Spin conditions in density-matrix bounds: TcC, (9e, 9o)

The bond length is set to 1.66 Å. H is the Coulomb Hamiltonian of 9 electrons in the 9 natural orbitals of a CASSCF/def2-SVP (core potential on Tc) solution, averaged equally over ⁴A₂ and ²A₁, with 6 inner orbitals (4 a₁, 1 b₁, 1 b₂) kept full. This finite model is defined by its integrals in double precision, and its lower bounds say nothing about the continuum.

Orbitals (C2v labels; main atomic weights):
1 (a₁): σ; Tc 4d 56%, C 2p 39%
2 (b₁), 3 (b₂): π; Tc 4d 60%, C 2p 40%
4 (a₂), 5 (a₁): Tc 4dδ
6 (a₁): σ; Tc 5s 73%, C 2p 11%
7 (b₁), 8 (b₂): π*; C 2p 59%, Tc 4d 40%
9 (a₁): σ*; C 2p 47%, Tc 4d 26%

The determinant Φ with occupations |222111000⟩ and unpaired spins up lies at −117.7286 hartree. E is H's lowest quartet eigenvalue, in millihartree (mEh) from there, and −E will be called the correlation energy. How much does each way of imposing the spin tighten the lower bound, and can the bounds order the quartet and the doublet of this H?

Energy bounds are rounded outwards (lower ones down, upper ones up). The gaps and percentages that follow come from the printed numbers.

⟨H⟩ is linear in the one- and two-electron density matrices (the moments), so its minimum under conditions that every state obeys is a lower bound, here certified in interval arithmetic. The minimizing moments are called the optimum. With annihilators a, occupations n = a†a and their total N, ⟨B†B⟩ ≥ 0 for any linear combination B of monomials aa (D), a†a† (Q) or a†a (G). For aaa (T1) or a†aa (T2), the three-electron terms cancel in ⟨B†B + BB†⟩ ≥ 0. T2′ is ⟨B†B + CC†⟩ ≥ 0, where C is of type a†aa and B adds single annihilators to it.

Full CI (1,472 ⁴A₂ functions) gives a state Ψ with the leading weights |222111000⟩ 0.840, |211111110⟩ 0.020, |202111200⟩ 0.018, |220111020⟩ 0.018, |212111100⟩ 0.017, |221111010⟩ 0.017 and occupations 1.924, 1.889, 1.889, 1.001, 1.001, 1.002, 0.110, 0.110, 0.073. Ψ proves E ≤ −169.489 and is numerically exact, so a lower bound's gap to that is its own slack. The lowest doublet (²A₁, led by |222210000⟩ 0.834, |222012000⟩ 0.021) is at most −127.586, the lowest sextet (⁶A₂, led by |212111100⟩ 0.435, |221111010⟩ 0.435) is at most −10.7 and the lowest octet (⁸A₂, led by |211111110⟩ 0.905, |112111101⟩ 0.020) is at most 157.8.

With only ⟨X(N − 9)⟩ = 0, for X = 1 or a†a, every spin is admitted. ⟨X(S_z − 3/2)⟩ = 0 admits every S ≥ 3/2. ⟨S²⟩ = 15/4 on spin-averaged moments admits mixtures, such as 5/8 doublet and 3/8 sextet (5/8×3/4 + 3/8×35/4 = 15/4). Those trial states give 5/8×(−127.586) + 3/8×(−10.7) ≈ −83.8, which is above E, so this mixture does no harm. One can also fix ⟨S²⟩ together with any S_z of the quartet. In the top component, S_z = 3/2, which is Ψ's and has 6 ↑ and 3 ↓ electrons, ⟨S₋S₊⟩ = 15/4 − 3/2×5/2 = 0, so ⟨XS₊⟩ = 0 as well.

Lower bounds on E, with gaps over the correlation energy (– was not run):
imposed | moments | DQG | DQG+T1 | DQG+T1+T2′ | seconds | ⟨S²⟩ at DQG
no spin | 498 | −196.0 (16%) | −186.52 (10%) | −173.02 (2.1%) | 0.5/1.4/9.3 | 3.76
S², averaged | 498 | −196.0 (16%) | −183.61 (8.3%) | −172.96 (2.0%) | 0.5/1.2/8.4 | 3.75
S_z = 3/2 alone | 1,279 | −180.59 (6.5%) | −177.24 (4.6%) | – | 2.8/5.6 | 3.77
S², S_z = 1/2 | 1,279 | −194.3 (15%) | −182.63 (7.8%) | – | 2.6/4.6 | 3.75
S², S_z = 3/2, S₊ | 1,279 | −180.17 (6.3%) | −177.12 (4.5%) | −171.274 (1.1%) | 2.4/6.2/40 | 3.75

The top component closes 60% of the averaged DQG gap. In a true quartet, the projection theorem gives that component's n↑, n↓ = n/2 ± 2/5 ⟨s·S⟩ for an orbital with occupation n and spin s. At the DQG optima (uncertified):
orbital | n↑, n↓ in Ψ | top component | averaged n | averaged ⟨s·S⟩ | implied n↑, n↓
1 | 0.966, 0.958 | 0.960, 0.950 | 1.901 | 0.014 | 0.956, 0.945
2 | 0.946, 0.943 | 0.939, 0.931 | 1.858 | 0.002 | 0.930, 0.928
3 | 0.946, 0.943 | 0.939, 0.931 | 1.858 | 0.002 | 0.930, 0.928
4 | 0.992, 0.010 | 0.989, 0.016 | 1.012 | 1.225 | 0.996, 0.016
5 | 0.991, 0.010 | 0.989, 0.016 | 1.012 | 1.222 | 0.995, 0.017
6 | 0.995, 0.007 | 0.994, 0.009 | 1.001 | 1.259 | 1.004, −0.003
7 | 0.062, 0.048 | 0.072, 0.055 | 0.134 | 0.019 | 0.075, 0.059
8 | 0.062, 0.048 | 0.072, 0.055 | 0.134 | 0.019 | 0.075, 0.059
9 | 0.040, 0.033 | 0.045, 0.037 | 0.089 | −0.013 | 0.039, 0.050
No quartet has n₆↑ = 1.004 or n₆↓ = −0.003.

With S_z = 3/2 alone, the DQG optimum breaks ⟨XS₊⟩ = 0 for X = a†₄↓a₄↑.
term of XS₊ | Ψ | that optimum
a†₁↑a†₄↓a₄↑a₁↓ | −0.001 | 0.000
a†₂↑a†₄↓a₄↑a₂↓ | −0.005 | −0.005
a†₃↑a†₄↓a₄↑a₃↓ | −0.005 | −0.005
n₄↓ − n₄↑n₄↓ | 0.008 | 0.015
a†₄↓a†₅↑a₅↓a₄↑ | 0.008 | 0.013
a†₄↓a†₆↑a₆↓a₄↑ | 0.003 | 0.006
a†₄↓a†₇↑a₇↓a₄↑ | −0.003 | −0.004
a†₄↓a†₈↑a₈↓a₄↑ | −0.003 | −0.004
a†₄↓a†₉↑a₉↓a₄↑ | −0.001 | −0.003
sum | 0.001 (0 before rounding) | 0.013

Even in the top component, the DQG optimum violates T1, for example on orbitals 2, 3 [π] and 4, 5 [Tc 4dδ]. Take B₁ = a₅↑a₃↓a₂↓ and B₂ = a₅↓a₅↑a₄↓ (braces are anticommutators).
rounded mean of | Ψ | DQG
{B₁†, B₁} = n₂↓n₃↓n₅↑ + (1−n₂↓)(1−n₃↓)(1−n₅↑) = 1 − n₂↓ − n₃↓ − n₅↑ + n₂↓n₃↓ + n₂↓n₅↑ + n₃↓n₅↑ | 0.8939 | 0.8770
{B₂†, B₂} = n₄↓n₅↑n₅↓ + (1−n₄↓)(1−n₅↑)(1−n₅↓) | 0.0011 | 0.0006
{B₁†, B₂} = −[n₅↑ + (1−n₅↑)]a†₂↓a†₃↓a₅↓a₄↓ = −a†₂↓a†₃↓a₅↓a₄↓ | 0.0246 | 0.0464
In the last column the cross term's size exceeds the Cauchy–Schwarz limit √(0.8770×0.0006) = 0.0229. For B = B₁ − 13B₂, ⟨B†B + BB†⟩ = 0.8770 + 169×0.0006 − 26×0.0464 = −0.2280, against 0.4402 in Ψ. Alone, this 2×2 block gains next to nothing.

There too, the DQG optimum violates T2, for example on orbitals 2, 3 [π], 5 [Tc 4dδ] and 7, 8 [π*]. Take B₁ = a†₅↓a₃↑a₂↑ and B₂ = a†₅↓a₈↑a₇↑.
rounded mean of | Ψ | DQG
{B₁†, B₁} = n₂↑n₃↑(1−n₅↓) + (1−n₂↑)(1−n₃↑)n₅↓ = n₅↓ + n₂↑n₃↑ − n₂↑n₅↓ − n₃↑n₅↓ | 0.8893 | 0.8774
{B₂†, B₂} = (1−n₅↓)n₇↑n₈↑ + n₅↓(1−n₇↑)(1−n₈↑) | 0.0094 | −0.0003
{B₁†, B₂} = [(1−n₅↓) + n₅↓]a†₂↑a†₃↑a₈↑a₇↑ = a†₂↑a†₃↑a₈↑a₇↑ | 0.0354 | 0.0302
The last column's −0.0003 for B₂ is already impossible, and the cross term makes it worse. For B = B₁ − 18B₂, ⟨B†B + BB†⟩ = 0.8774 − 324×0.0003 − 36×0.0302 = −0.3070, against 2.6605 in Ψ. Alone, this 2×2 block gains next to nothing.

With averaged moments, the DQG optimum violates T1, for example on orbitals 1, 6 [σ] and 9 [σ*]. Take B₁ = a₉↓a₆↑a₁↑ and B₂ = a₆↓a₆↑a₁↑.
rounded mean of | averaged Ψ | DQG
{B₁†, B₁} = n₁↑n₆↑n₉↓ + (1−n₁↑)(1−n₆↑)(1−n₉↓) = 1 − n₁↑ − n₆↑ − n₉↓ + n₁↑n₆↑ + n₁↑n₉↓ + n₆↑n₉↓ | 0.018 | 0.018
{B₂†, B₂} = n₁↑n₆↑n₆↓ + (1−n₁↑)(1−n₆↑)(1−n₆↓) | 0.003 | 0.000
{B₁†, B₂} = [n₁↑n₆↑ − (1−n₁↑)(1−n₆↑)]a†₉↓a₆↓ = −(1 − n₁↑ − n₆↑)a†₉↓a₆↓ | −0.004 | −0.011
In the last column B₂ has a mean square of about zero, which by Cauchy–Schwarz leaves no room for such a cross term. For B = B₁ + 2B₂, ⟨B†B + BB†⟩ = 0.018 + 4×0.000 − 4×0.011 = −0.026, against 0.014 in the averaged Ψ.

The doublet is bounded with averaged moments and ⟨S²⟩ = 3/4. With the top component's bounds and the two trial energies, that encloses its height above the quartet.
conditions | doublet ≥ | at least | at most
DQG | −164.2 | −164.2 − (−169.489) = 5.289 | −127.586 − (−180.17) = 52.584
DQG+T1 | −153.7 | −153.7 − (−169.489) = 15.789 | −127.586 − (−177.12) = 49.534
DQG+T1+T2′ | −131.40 | −131.40 − (−169.489) = 38.089 | −127.586 − (−171.274) = 43.688
DQG proves that the quartet is the lower of the two in these orbitals, and the last rung pins the splitting to a width of 5.599, or 13% of the trial energies' difference.